Temple's bound with a proved gap for a 16-site piece of the square lattice in the Hubbard model

The sites, with one orbital each, lie on a square grid:

 1   2   3   4   5
 6   7   8   9  10
11  12      13  14  15  16

The 21 nearest-neighbour bonds are 1–2–3–4–5, 6–7–8–9–10, 11–12, 13–14–15–16, 1–6, 2–7, 3–8, 4–9, 5–10, 6–11, 7–12, 9–13 and 10–14. The Hamiltonian is H = −t Σ hᵢⱼ + U Σ nᵢ↑nᵢ↓, where hᵢⱼ = Σσ (c†ᵢσ cⱼσ + h.c.) hops along a bond. Here t = 1 and U = 6, so energies are in units of t.

With four electrons and total spin 0, this finite lattice model has 5,440 multiplets, with energies E₀ ≤ E₁ ≤ …. We bound E₀ from both sides, using only products of the Hamiltonian with vectors.

Bounds are rounded outwards: lower ones (including Temple's ρ) down, and upper ones (the mean energies) up. Differences and percentages come from the printed numbers.

Temple's inequality says that a state with mean energy m and variance σ² gives E₀ ≥ m − σ²/(ρ − m), provided that m < ρ ≤ E₁. It follows from ⟨(H − E₀)(H − ρ)⟩ ≥ 0. A Ritz value for E₁ is an upper bound, so it can't serve as ρ. But the repulsion is positive, so no level Eⱼ falls as U grows, and at U = 0 all are known. The one-electron levels are ±2.9353, ±2.4524, ±1.7201, ±1.2363, ±1, ±0.8298, ±0.3917 and ±0.2010. Listing their occupations from the lowest up, the free singlets begin:

level | occupations | energy
E₀ | 22 | −10.7754
E₁ | 211 | −10.0431
E₂ | 121 | −9.5602
E₃ | 2101 | −9.5593
E₄ | 21001 | −9.3230
E₅ | 202 | −9.3108

The free E₁ gives ρ = −10.044, but at U = 6 the best trial state has m = −9.8443377, which is above it. So start from E₂ ≥ −9.561 and raise U in steps, with the start and the steps planned from the numerical low spectrum up to the final U. Eⱼ ≥ x means that at most j levels lie below x, so finding i of them in a window under x leaves at most j − i below the window, there and at all larger U. Residuals verify each value to 10⁻⁴ (0.03 s in all, without the planning).

U | known | eigenvalues found below that | conclusion
2 | E₂ ≥ −9.561 | −9.5784 | E₁ ≥ −9.579

So ρ = −9.579 is valid at U = 6. The trial states are Lanczos vectors grown from the free ground singlet, which has Σ⟨nᵢ↑nᵢ↓⟩ = 0.0087 + 0.0244 + 0.0120 + 0.0188 + 0.0077 + 0.0298 + 0.0675 + 0.0179 + 0.0599 + 0.0341 + 0.0058 + 0.0078 + 0.0101 + 0.0154 + 0.0007 + 0.00002 ≈ 0.3206, and so m ≈ −10.7754 + 6×0.3206. The tridiagonal matrix begins with −8.85, 1.50, 5.63, 4.75, 2.32 on its diagonal and 3.07, 4.01, 8.61, 5.00 beside it. Lehmann's bound is Temple's for the vector of the same Krylov space that makes it highest. Widths are shares of the 0.993 that m gains in all.

Lanczos steps | m ≥ E₀ | σ² | ρ − m | Temple | width | Lehmann | width
0 | −8.851 | 9.45 | −0.728 | no bound | – | no bound | –
1 | −9.6954 | 1.126 | 0.1164 | −19.4 | 977% | −18.9 | 927%
2 | −9.7748 | 0.413 | 0.1958 | −11.89 | 213% | −11.33 | 157%
3 | −9.818 | 0.116 | 0.239 | −10.31 | 50% | −10.17 | 35%
4 | −9.830 | 0.0601 | 0.251 | −10.07 | 24% | −9.97 | 14%
6 | −9.840 | 0.0126 | 0.261 | −9.889 | 4.9% | −9.865 | 2.5%
8 | −9.8431 | 0.00427 | 0.2641 | −9.860 | 1.7% | −9.8497 | 0.66%
10 | −9.84398 | 0.00131 | 0.26498 | −9.8490 | 0.51% | −9.8461 | 0.21%
12 | −9.84422 | 0.000373 | 0.26522 | −9.8457 | 0.15% | −9.84483 | 0.061%
15 | −9.84432 | 0.000083 | 0.26532 | −9.84464 | 0.032% | −9.84443 | 0.011%
20 | −9.8443377 | 0.0000012 | 0.2653377 | −9.844343 | 0.00053% | −9.844341 | 0.00033%

Taking E₀ ≈ −9.8443377, after four steps the upper bound is off by 0.014 and Temple's by 0.23. The inequality allows the admixed states to sit at ρ, 0.265 above E₀, while their typical excitation energy σ²/(m − E₀) is 0.0601/0.014 ≈ 4.3. The numerical E₁ ≈ −9.171 in place of ρ would narrow Temple's last bracket by a factor of 2.54. Temple's last bound is −9.844343, and Lehmann's best gives −9.844341 ≤ E₀ ≤ −9.8443377. This singlet is nondegenerate, with the next at least 0.2653377 higher.